Torsional levels of thionitrous acid

Let φ be the O–N–S–H dihedral angle of thionitrous acid (SMILES O=NS). In cm⁻¹, on 2π-periodic functions,

H = −(d/dφ)F(d/dφ) + V, F = 12.3 + 0.3 cos φ,
V = 1642 + 195 cos φ − 1428 cos 2φ − 28 cos 3φ − 47 cos 4φ.

V was fitted to CCSD(T)/def2-TZVPP energies along a relaxed scan (rms error 6 cm⁻¹), and F to the inverse reduced moment of inertia; the rounded numbers define H. Let E₀ < E₁ < … be the levels whose states are even in φ. Bound the ground level E₀ and the spacings above it, and find what they prove about the shape of thionitrous acid. All claims are about this model, not about experiment.

Bounds, including derived ones, the tabulated min U and any figure marked "at least", are rounded outwards (lower ones down, upper ones up). Percentages come from the printed numbers.

Between 0° and 180°, V peaks at 87° (3030.8). The well at 0° has V = 334.00 and V″ = 6521.0, so its harmonic quantum is √(2·12.600·6521.0) = 405.38 and its harmonic ground level 536.69. The well at 180° has V = 0.00 and V″ = 6407.0, so its harmonic quantum is √(2·12.000·6407.0) = 392.13 and its harmonic ground level 196.07.

For any S(φ), Barta's inequality with exp S gives E₀ ≥ min U, where U = V − (FS′)′ − FS′². A cosine series S makes U a polynomial in cos φ, whose minimum is checked by Sturm's theorem.

S = −13.6 cos φ gives U ≈ 504.5 + 13.8 cos φ − 294.6 cos 2φ − 14.1 cos 3φ − 47.0 cos 4φ, with the minima 162.6 at 0° and 163.2 at 180°.

S = −13.639 cos φ + 0.5942 cos 2φ gives a U with the minima 192.096 at 0° and 192.093 at 170°.

S = −13.86212 cos φ + 0.597268 cos 2φ + 0.02518 cos 3φ gives a U with the minima 192.2950 at 0°, 192.2951 at 163° and 192.2949 at 180°.

cosines in S | best min U found | distance to the upper bound 192.316260, relative to the zero-point energy 192 | time
1 | 162.6 | 15% | 80 ms
2 | 192.09 | 0.12% | 100 ms
3 | 192.294 | 0.012% | 200 ms
4 | 192.31549 | 0.00040% | 300 ms

Excited levels need another argument. Keep cos mφ for m ≤ M. Within the omitted waves H ≥ 12m², and only the first 4 of them couple back, so a finite matrix bounds every level from below. That floor passes E₁ only from m ≈ √(532.1/12) = 6.7. The upper ends are Ritz values, and the results after this table use M = 24. Rows that would repeat the one above are left out.

M | E₀ | E₁ | time
4 | [−152, 299] | [53, 639] | 5 ms
8 | [180, 197] | [496, 536] | 8 ms
12 | [192.283, 192.355] | [532.036, 532.107] | 9 ms
16 | [192.31622, 192.31634] | [532.074579, 532.074672] | 10 ms
20 | [192.316259, 192.316260] | [532.074613, 532.074614] | 20 ms

In this table Barta's bound with 4 cosines is passed at M = 16. The lowest harmonic level, 196.07, is too high by at least 3.7.

With E₁ in [532.074613, 532.074614], the spacing E₁ − E₀ is 339.75 to 339.76. The same truncation works in the other sector, where the bounds are subtracted before rounding. Among sin mφ, the lowest level is 376.62 to 376.63 above E₀. E₀ is about 2838.5 below the lowest peak, at 87°.

Which levels belong to the well at 0°? A Ritz vector's residual, over the certified distance to the neighbouring levels, bounds the error in any probability (Davis–Kahan), here by 8×10⁻⁷. The weights from 0° to 87°, with its symmetric images, are:

level | energy | weight
E₀ | [192.316259, 192.316260] | ≤ 0.001
E₁ | [532.074613, 532.074614] | ≥ 0.999

So E₁ is the first of these levels to lie mostly in that range, and it is below the well's rim, 3030.8. That conformer of thionitrous acid is 339.75 to 339.76 cm⁻¹ above the ground level. Against the well at 180°, the minima alone would say 334.00, and the harmonic levels 340.62.

Gaps and ratios use the printed bounds unless stated. Intermediate decimals and uncertified values are each rounded from full precision.